The Neumann gap of a polyomino of 24 squares

· · A B · · ·
· · C D · · ·
· E F G · · ·
· · H I J K L
M N O P Q R S
T U V W X · ·

With ∂ψ/∂n = 0 on the boundary of these 24 unit squares, the continuum −∇² has λ₁ = 0. Bound λ₂. Does the Payne–Weinberger bound for convex regions survive?

Bounds are rounded outwards (lower ones down, upper ones up). Widths come from the printed bounds.

Let m be the mean of ψ on a square. Over adjacent pairs, Σ(m − m′)² ≤ ∫|∇ψ|², and the variance within the squares is at most ∫|∇ψ|²/π². Adding the variances between and within them gives 1/λ₂ ≤ 1/a + 1/π², where a is the gap of the squares' graph Laplacian.

Dropping AC, CF, FH, OP, PQ, QR, RS, TU, UV, VW and WX leaves a tree. Join every pair of squares by its path. By Cauchy–Schwarz, 24/a is at most the largest total length of the paths through one link.

link | smaller side | sizes | each side's summed distances to it | total length
HI | HMNOTUV | 7, 17 | 15, 39 | 7×17 + 17×15 + 7×39 = 647
GI | ABCDEFG | 7, 17 | 11, 43 | 7×17 + 17×11 + 7×43 = 607
IJ | JKLQRSX | 7, 17 | 11, 43 | 7×17 + 17×11 + 7×43 = 607
HO | MNOTUV | 6, 18 | 9, 56 | 6×18 + 18×9 + 6×56 = 606
NO | MNTU | 4, 20 | 4, 75 | 4×20 + 20×4 + 4×75 = 460
DG | ABCD | 4, 20 | 4, 63 | 4×20 + 20×4 + 4×63 = 412
JK | KLRS | 4, 20 | 4, 63 | 4×20 + 20×4 + 4×63 = 412
MN | MT | 2, 22 | 1, 96 | 2×22 + 22×1 + 2×96 = 258
BD | AB | 2, 22 | 1, 84 | 2×22 + 22×1 + 2×84 = 234
KL | LS | 2, 22 | 1, 84 | 2×22 + 22×1 + 2×84 = 234
FG | EF | 2, 22 | 1, 68 | 2×22 + 22×1 + 2×68 = 202
JQ | QX | 2, 22 | 1, 68 | 2×22 + 22×1 + 2×68 = 202
IP | PW | 2, 22 | 1, 58 | 2×22 + 22×1 + 2×58 = 182
MT | T | 1, 23 | 0, 118 | 23 + 118 = 141
AB | A | 1, 23 | 0, 106 | 23 + 106 = 129
LS | S | 1, 23 | 0, 106 | 23 + 106 = 129
NU | U | 1, 23 | 0, 98 | 23 + 98 = 121
EF | E | 1, 23 | 0, 90 | 23 + 90 = 113
QX | X | 1, 23 | 0, 90 | 23 + 90 = 113
CD | C | 1, 23 | 0, 86 | 23 + 86 = 109
KR | R | 1, 23 | 0, 86 | 23 + 86 = 109
OV | V | 1, 23 | 0, 82 | 23 + 82 = 105
PW | W | 1, 23 | 0, 80 | 23 + 80 = 103

So a ≥ 24/647 and λ₂ ≥ 0.0369. The full Laplacian has the diagonal (2, 2, 3, 3, 1, 4, 3, 3, 4, 3, 3, 2, 2, 3, 4, 4, 4, 3, 2, 2, 3, 3, 3, 2). With 0.161 taken off it, the pivots are 1.84, 1.30, 2.07, 1.09, 0.839, 1.73, 0.389, −0.013, 867, 2.84, 2.49, 1.44, 1.84, 2.30, 3.48, 3.69, 3.16, 1.88, 0.218, 1.15, 0.948, 0.993, 1.30, 0.0049. Only H's is negative, so a > 0.161 and λ₂ ≥ 0.158. From above, try a bilinear ψ with these corner values:

  ·   ·  22  22  22   ·   ·   ·
  ·   ·  20  20  20   ·   ·   ·
  ·  12  14  14  14   ·   ·   ·
  ·  13   9   6   2  −7 −10 −11
−10  −8  −3  −1  −4  −7 −10 −11
−10  −9  −7  −6  −6  −8 −10 −11
−10  −9  −8  −7  −7  −8   ·   ·

Summed from A to X, ∫|∇ψ|² = (24 + 24 + 216 + 216 + 66 + 276 + 640 + 568 + 328 + 306 + 54 + 6 + 16 + 120 + 136 + 96 + 52 + 40 + 6 + 6 + 16 + 12 + 6 + 16)/6 = 541, ∫ψ² = (15888 + 15888 + 10512 + 10512 + 5208 + 4296 + 3232 + 550 + 184 + 720 + 2628 + 3972 + 3088 + 1698 + 718 + 696 + 1432 + 2776 + 3972 + 3252 + 2458 + 1770 + 1524 + 1900)/36 = 5493/2 and ∫ψ = −1/4. Without its mean, ψ gives λ₂ ≤ 0.197. On triangles of diameter h, Crouzeix–Raviart elements with Liu's correction, and conforming linear ones, give these lower and upper bounds:

h | edges | lower | upper | width/upper | time
1 | 158 | 0.168 | 0.199 | 16% | 10 ms
1/2 | 604 | 0.176 | 0.189 | 6.9% | 20 ms
1/4 | 2360 | 0.1803 | 0.1850 | 2.5% | 40 ms
1/8 | 9328 | 0.1817 | 0.1836 | 1.0% | 0.4 s (also bounding λ₃ to λ₆)

The farthest corners are 7 apart across and 3 in height. For a convex region, Payne and Weinberger would give λ₂ ≥ π²/58 = 0.170. Here it happens to hold, since λ₂ ≥ 0.1817.